The local spin of B in BH₃⁻ from energy bounds alone

BH₃⁻ is trigonal planar, in the yz plane with one bond along z. It has B–H = 1.23 Å. Ĥ is the Coulomb Hamiltonian of 7 electrons (2 more are frozen) in 7 orbitals: 2a₁′² 1e′⁴ 1a₂″¹ of Hartree–Fock (ROHF) in aug-cc-pVDZ, and the 3 virtual combinations closest to the STO-3G space. Its rounded integrals define a finite-basis problem, not the continuum one. Energies are in mEh, with totals counted from E(ROHF) = −26.363 Eh. The spin-averaged Fock levels are 2a₁′ −473 (52% on H), 1e′ −268 (58% on H), 1a₂″ 126, 3a₁′ 800 (52% on B) and 2e′ 882 (58% on B). Percentages are uncertified weights of orbitals on sets of like atoms and, below, of vectors in excitations i → a of the ROHF determinant (only the largest are listed).

ψ is the lowest of 188 ²B₁ states (in C₂v), and A is the local spin of B, S² of the electrons in its valence atomic orbitals. Operators are projected on these states. Atomic orbitals are the valence STO-3G functions, projected on the active orbitals and Löwdin-orthogonalized. Enclose ⟨A⟩ in ψ from the concavity of the lowest energy of Ĥ + λA, using a sharp floor under the second level and these trial states, found anew at each λ in fixed orbitals: configuration interaction truncated by excitation rank. Bounds are rounded outwards. Widths are taken from the printed bounds; other table entries, intermediate steps and diagnostics use unrounded values.

As exceptions, the worked example's bounds on ⟨A⟩, its δ, each λ* and ratios quoted in the text come from the printed numbers. The Ritz bound U is rounded up, and Temple's L down.

The ROHF value is 1.86. A's spectrum lies between A₋ = 0 and A₊ = 6. With ψ as a trial state, the lowest ²B₁ level of Ĥ + λ(A − 1.9) obeys E₀(λ) ≤ E₀(0) + λ(⟨A⟩ − 1.9). So ⟨A⟩ is enclosed by a Ritz bound U ≥ E₀(0) and Temple's L = E − σ²/(β − E) ≤ E₀(±λ), where E and σ are a trial state's mean energy and spread. β is the second level (at λ = 0, 65% 1e′ → 3a₁′) rounded down, and is proved by an untimed Cholesky factorization after lifting the lowest state. λ is in mEh.

CISDT (131 functions) has U = −41.80. At λ = 50, L = −36.450 − 35.071²/(522 + 36.450) ≈ −38.66, so ⟨A⟩ ≥ 1.9 + (−38.66 + 41.80)/50 ≈ 1.96. At λ = −20, L = −48.155 − 51.322²/(571 + 48.155) ≈ −52.41, so ⟨A⟩ ≤ 1.9 + (−41.80 + 52.41)/20 ≈ 2.44.
λ | E | σ | β | L | ⟨A⟩
−100 | −99.85 | 91.1 | 567 | −112.30 | ≤ 2.61
−50 | −62.51 | 63.1 | 570 | −68.82 | ≤ 2.45
−20 | −48.15 | 51.3 | 571 | −52.41 | ≤ 2.44
−10 | −44.67 | 48.1 | 571 | −48.44 | ≤ 2.57
−5 | −43.16 | 46.7 | 568 | −46.73 | ≤ 2.89
0 | −41.81 | 45.3 | 564 | −45.20 | –
10 | −39.57 | 42.7 | 556 | −42.64 | ≥ 1.81
20 | −37.93 | 40.5 | 547 | −40.73 | ≥ 1.95
50 | −36.45 | 35.1 | 522 | −38.66 | ≥ 1.96
100 | −44.37 | 29.4 | 475 | −46.03 | ≥ 1.85
200 | −91.01 | 23.7 | 373 | −92.22 | ≥ 1.64

Summed over excited states, the uncertified curvature −E₀″(0) is χ = 2×1.16²/614 (80% 1e′ → 2e′) + 2×0.337²/864 (67% 1e′ → 2e′) + 2×0.804²/1299 (36% 1e′² → 2e′²) + 2×0.496²/1481 (44% 1e′² → 3a₁′ 2e′) + … ≈ 0.00631. If the uncertainty δ = U − L(0) = 3.40 and χ stayed constant, ±λ would give a width of 2δ/λ + χλ, which is least, 0.41, at λ* = √(6.80/0.00631) ≈ 33. Of the actual 0.48, rounding aside, about 46% comes from curvature, 44% from the errors of L and the rest from the error of U. Upper bounds E cannot replace L: doing so at λ = ±1 would claim [2.1516, 2.1578], and miss the true 2.1627.

For each trial space, trying round λ in a range set by λ*, the excitation gap and A's spread, and with the width in units of 0.306, the distance from ROHF's 1.857 to the uncertified true 2.163:
trial | dimension | ms each | δ | λ* | best λ tried | lower | upper | width
ROHF | 1 | <0.1 | 120 | 200 | ±200 | 0.8 | 4.0 | 10
CIS | 11 | 0.2 | 120 | 200 | ±200 | 1.1 | 4.1 | 9.8
CISD | 57 | 0.7 | 4.1 | 36 | 50, −20 | 1.94 | 2.49 | 1.8
CISDT | 131 | 2 | 3.4 | 33 | 50, −20 | 1.96 | 2.44 | 1.6
CISDTQ | 177 | 2 | 0.034 | 3.3 | ±5 | 2.140 | 2.186 | 0.15
CISDTQ5 | 187 | 2 | 0.020 | 2.5 | ±2 | 2.146 | 2.180 | 0.11

From CISDT to CISDTQ5, δ shrinks 170-fold and the width 14-fold. The ROHF value, 1.85702, is first excluded by CISD, and CISDTQ5 proves that correlation in this space raises ⟨A⟩ by 0.288 to 0.323.

Varying B–H, with new orbitals but λ kept near its best value above, CISDTQ5 gives:
B–H | ROHF value | β − U | δ | λ | lower | upper
1.10 Å | 1.87 | 740 | 0.0086 | ±2 | 2.107 | 2.127
1.23 Å | 1.86 | 606 | 0.020 | ±2 | 2.146 | 2.180
1.40 Å | 1.83 | 458 | 0.052 | ±5 | 2.196 | 2.259
1.70 Å | 1.75 | 281 | 0.19 | ±5 | 2.25 | 2.40
2.00 Å | 1.64 | 170 | 0.47 | 10, −5 | 2.19 | 2.47

So ⟨A⟩ rises at each step up to 1.40 Å.